Seven protons and seven neutrons in the 0g9/2 shell with a delta force: bounds on the lowest I = 9, T = 0 level

Seven protons and seven neutrons occupy one j = 9/2 orbit, a finite basis of 20 states, as in the simplest model of ⁹⁴Ag on a ⁸⁰Zr core. In MeV,
H = −2 n₀ − 1.55 n₁ − 0.48 n₂ − 0.67 n₃ − 0.25 n₄ − 0.55 n₅ − 0.15 n₆ − 0.6 n₇ − 0.08 n₈ − 1.09 n₉,
where n_J counts the pairs of angular momentum J = 0, …, 9 (isospin 1 for even J, 0 for odd). The pair energies are those of an attractive contact force whose spin-triplet strength is 1.5 times its singlet strength, scaled and rounded. Bound E, the lowest of the 27 levels with total spin I = 9 and isospin T = 0.

Bounds are rounded outwards (lower ones down, upper ones up), and the certificate's collected terms down. Gaps and percentages come from the printed numbers.

⟨H⟩ depends only on the mean n_J ≥ 0, so minimizing it under any conditions that every state obeys bounds E from below. There are 14·13/2 = 91 pairs, so E ≥ 91·(−2) = −182. Written as a sum over pairs, T² fixes Y = n₀ + n₂ + n₄ + n₆ + n₈ at T(T + 1)/2 + 3·14·12/8 = 63. Likewise I² fixes X = 2 n₁ + 6 n₂ + 12 n₃ + 20 n₄ + 30 n₅ + 42 n₆ + 56 n₇ + 72 n₈ + 90 n₉ at I(I + 1) + 14·12·j(j + 1) = 90 + 4158 = 4248. These sum rules give −110.44, at n₀ = 39, n₈ = 24 and n₉ = 28.

The square of the rank-k multipole operator (k = 2, …, 9) can't be negative. Recoupled into pairs, it is G_k = 14 + 2 Σ R_k(J) n_J ≥ 0, with R_k(J) = −10(−1)^J{9/2 9/2 J; 9/2 9/2 k} (a 6j symbol). The isovector one (k ≥ 1) is G′_k = 42 + 2 (Σ_(J even) − 3 Σ_(J odd)) R_k(J) n_J ≥ 0. The six holes form pairs too. In a channel of w = 2J + 1 (singlet) or 3(2J + 1) (triplet) states, reordering the operators counts h_J = n_J + w(1 − 2·14/20) ≥ 0 of them, so n₀ ≥ 6/5, n₁ ≥ 6/5, n₂ ≥ 6, n₃ ≥ 14/5, n₄ ≥ 54/5, n₅ ≥ 22/5, n₆ ≥ 78/5, n₇ ≥ 6, n₈ ≥ 102/5 and n₉ ≥ 38/5. The SO(5) quasi-spin Casimir gives n₀ = [(14 − v)(12 − v)/4 + t(t + 1)]/10 at seniority v and reduced isospin t. State counting allows (v, t) = (2, 0), (4, 1) and (6, 0), with n₀ = 3, 11/5 and 6/5, so n₀ ≤ 3.

Of these 28 inequalities the minimum violates 17. Each step imposes the violated one that raises the bound most. Only the closest runners-up are named, and bounds come from the unrounded minima.
1. Imposing n₀ ≤ 3 gives E ≥ −57.03, at n₀ = 3, n₂ = 432/11, n₈ = 228/11 and n₉ = 28. In its place, G₅ (which was −73) would give −69.87, G′₉ (which was −36) would give −77.63 and G₇ (which was −65) would give −78.99.
2. Imposing n₇ ≥ 6 gives E ≥ −52.86, at n₀ = 3, n₂ = 398/11, n₇ = 6, n₈ = 262/11 and n₉ = 22. In its place, n₅ ≥ 22/5 would give −53.06, n₃ ≥ 14/5 would give −54.53 and G₃ (which was −23) would give −54.91.
3. Imposing n₅ ≥ 22/5 gives E ≥ −48.88, at n₀ = 3, n₂ = 354/11, n₅ = 22/5, n₇ = 6, n₈ = 306/11 and n₉ = 88/5. In its place, G₃ (which was −31) would give −50.05.
4. G₃ = 14 − (6006 n₀ + 4550 n₁ + 2093 n₂ − 555 n₃ − 2429 n₄ − 2709 n₅ − 1120 n₆ + 1568 n₇ + 2940 n₈ − 1764 n₉)/3003 is −30.5 there. Imposing G₃ ≥ 0 gives E ≥ −46.10, at n₀ = 3, n₂ = 146/7, n₅ = 22/5, n₆ = 872/35, n₇ = 6, n₈ = 498/35 and n₉ = 88/5. In its place, n₃ ≥ 14/5 would give −46.38.
5. Imposing n₃ ≥ 14/5 gives E ≥ −43.41, at n₀ = 3, n₂ ≈ 16.78, n₃ = 14/5, n₅ = 22/5, n₆ ≈ 26.60, n₇ = 6, n₈ ≈ 16.62 and n₉ = 74/5. In its place, G′₁ (which was −76) would give −44.49.
6. G′₁ = 42 − (198 n₀ − 570 n₁ + 174 n₂ − 450 n₃ + 118 n₄ − 234 n₅ + 30 n₆ + 78 n₇ − 90 n₈ + 486 n₉)/99 is −40.7 there. Imposing G′₁ ≥ 0 gives E ≥ −42.55, at n₀ = 3, n₁ ≈ 2.86, n₂ ≈ 10.33, n₃ = 14/5, n₅ = 22/5, n₆ ≈ 32.39, n₇ = 6, n₈ ≈ 17.27 and n₉ ≈ 11.94. In its place, G₉ (which was −8.8) would give −42.75.
7. G′₂ = 42 + (66 n₀ − 174 n₁ + 43 n₂ − 69 n₃ + n₄ + 57 n₅ − 32 n₆ + 96 n₇ − 12 n₈ − 108 n₉)/33 is −11.2 there. Imposing G′₂ ≥ 0 gives E ≥ −42.52, at n₀ = 3, n₁ ≈ 2.86, n₂ = 663/88, n₃ = 14/5, n₄ ≈ 13.56, n₅ = 22/5, n₆ ≈ 15.05, n₇ = 6, n₈ ≈ 23.86 and n₉ ≈ 11.94. In its place, n₄ ≥ 54/5 would give −42.53.
8. Imposing n₆ ≥ 78/5 gives E ≥ −42.49, at n₀ = 3, n₁ ≈ 2.83, n₂ ≈ 7.67, n₃ = 14/5, n₄ ≈ 13.07, n₅ ≈ 4.45, n₆ = 78/5, n₇ = 6, n₈ ≈ 23.66 and n₉ ≈ 11.92.
Now all 28 hold, and n₅ ≥ 22/5 is no longer tight. For a certificate, subtract the conditions with rounded multipliers, collect terms, and give all 91 pairs the lowest coefficient:
H ≥ H − 1.339 (3 − n₀) − 0.06081 h₇ − 0.1477 G₃ − 0.3355 h₃ − 0.05867 G′₁ − 0.09358 G′₂ − 0.05874 h₆ − 0.748 (Y − 63) − 0.006684 (X − 4248)
≥ 65.2589 − 1.1835 n₀ − 1.1840 n₁ − 1.1840 n₂ − 1.1841 n₃ − 1.1841 n₄ − 1.1841 n₅ − 1.1841 n₆ − 1.1841 n₇ − 1.1840 n₈ − 1.1841 n₉
≥ 65.2589 − 91·1.1841 ≥ −42.50. The unrounded certificate, which isn't printed, proves the stronger −42.49.
Leaving out one group at a time, the linear program falls to −43.10 without seniority, to −42.86 without the odd-rank G_k, to −42.84 without the hole pairs and to −42.73 without the G′_k, and can spare the even-rank G_k.

Trial states in this sector bound E from above. One of greatest G₂, with n_J ≈ 1.99, 1.81, 8.15, 3.59, 13.02, 4.92, 16.41, 6.57, 23.43, 11.11, gives E ≤ −39.44. The best I = 9, T = 0 vector in 341 determinants (40 ms), with n_J ≈ 2.80, 1.74, 7.14, 3.31, 12.46, 5.15, 17.55, 7.09, 23.06, 10.71, gives E ≤ −40.28. The best vector's excess of 2.22 MeV over −42.50 comes from the certificate's terms (multiplier times value in the unrounded state), led by 0.09358·10.2 for G′₂ (43%), 0.1477·2.69 for G₃ (18%), 1.339·0.205 for (3 − n₀) (12%), 0.05867·3.68 for G′₁ (10%) and 0.3355·0.508 for h₃ (8%).

For O of the form a†a†a† (T1) or a†a†a (T2), the three-body terms of O†O + OO† ≥ 0 cancel, which leaves 49 matrix conditions on the n_J, of size ≤ 10. Step 8 violates 16, above all T2 at rank 5/2 and isospin 1/2. That one implies −34 n₀ − 86 n₁ + 54 n₂ − 4 n₃ + 9 n₄ + 41 n₅ − 10 n₆ + 98 n₇ − 19 n₈ − 36 n₉ ≥ 0, where step 8 has −89, and this cut alone gives −42.07. With all 49, a minimum (uncertified) has n_J ≈ 3.00, 2.21, 7.46, 3.13, 12.36, 4.81, 16.70, 6.71, 23.48, 11.14.
conditions | E ≥ | gap | time
sum rules | −110.44 | 2076% | <1 ms
linear program | −42.49 | 65% | 2 ms
+ T1 | −42.49 | 65% | 20 ms
+ T2 | −41.40 | 33% | 70 ms
Gaps to the upper bound are shares of the 3.38 MeV of binding below −36.90, the mean energy of all T = 0 states. So −41.40 ≤ E ≤ −40.28 MeV, with the lower bound from the T2 row, whose own certificate isn't printed.

Adding ⟨H⟩ ≤ −40.28 and extremizing each n_J encloses its mean in the true lowest state.
J | linear program | + T1, T2
0 | 1.35 to 3.00 | 2.07 to 3.00
1 | 1.20 to 3.65 | 1.32 to 2.88
2 | 6.00 to 10.70 | 6.00 to 8.89
3 | 2.80 to 5.66 | 2.80 to 4.61
4 | 10.80 to 16.48 | 10.80 to 14.83
5 | 4.40 to 6.90 | 4.40 to 5.85
6 | 15.60 to 23.16 | 15.60 to 21.09
7 | 6.00 to 9.23 | 6.13 to 8.52
8 | 20.40 to 25.64 | 21.37 to 24.61
9 | 9.37 to 11.94 | 9.73 to 11.27
An average state of this isospin has n₀ = 1.4, so the lowest one has at least 1.4 times as many J = 0 pairs.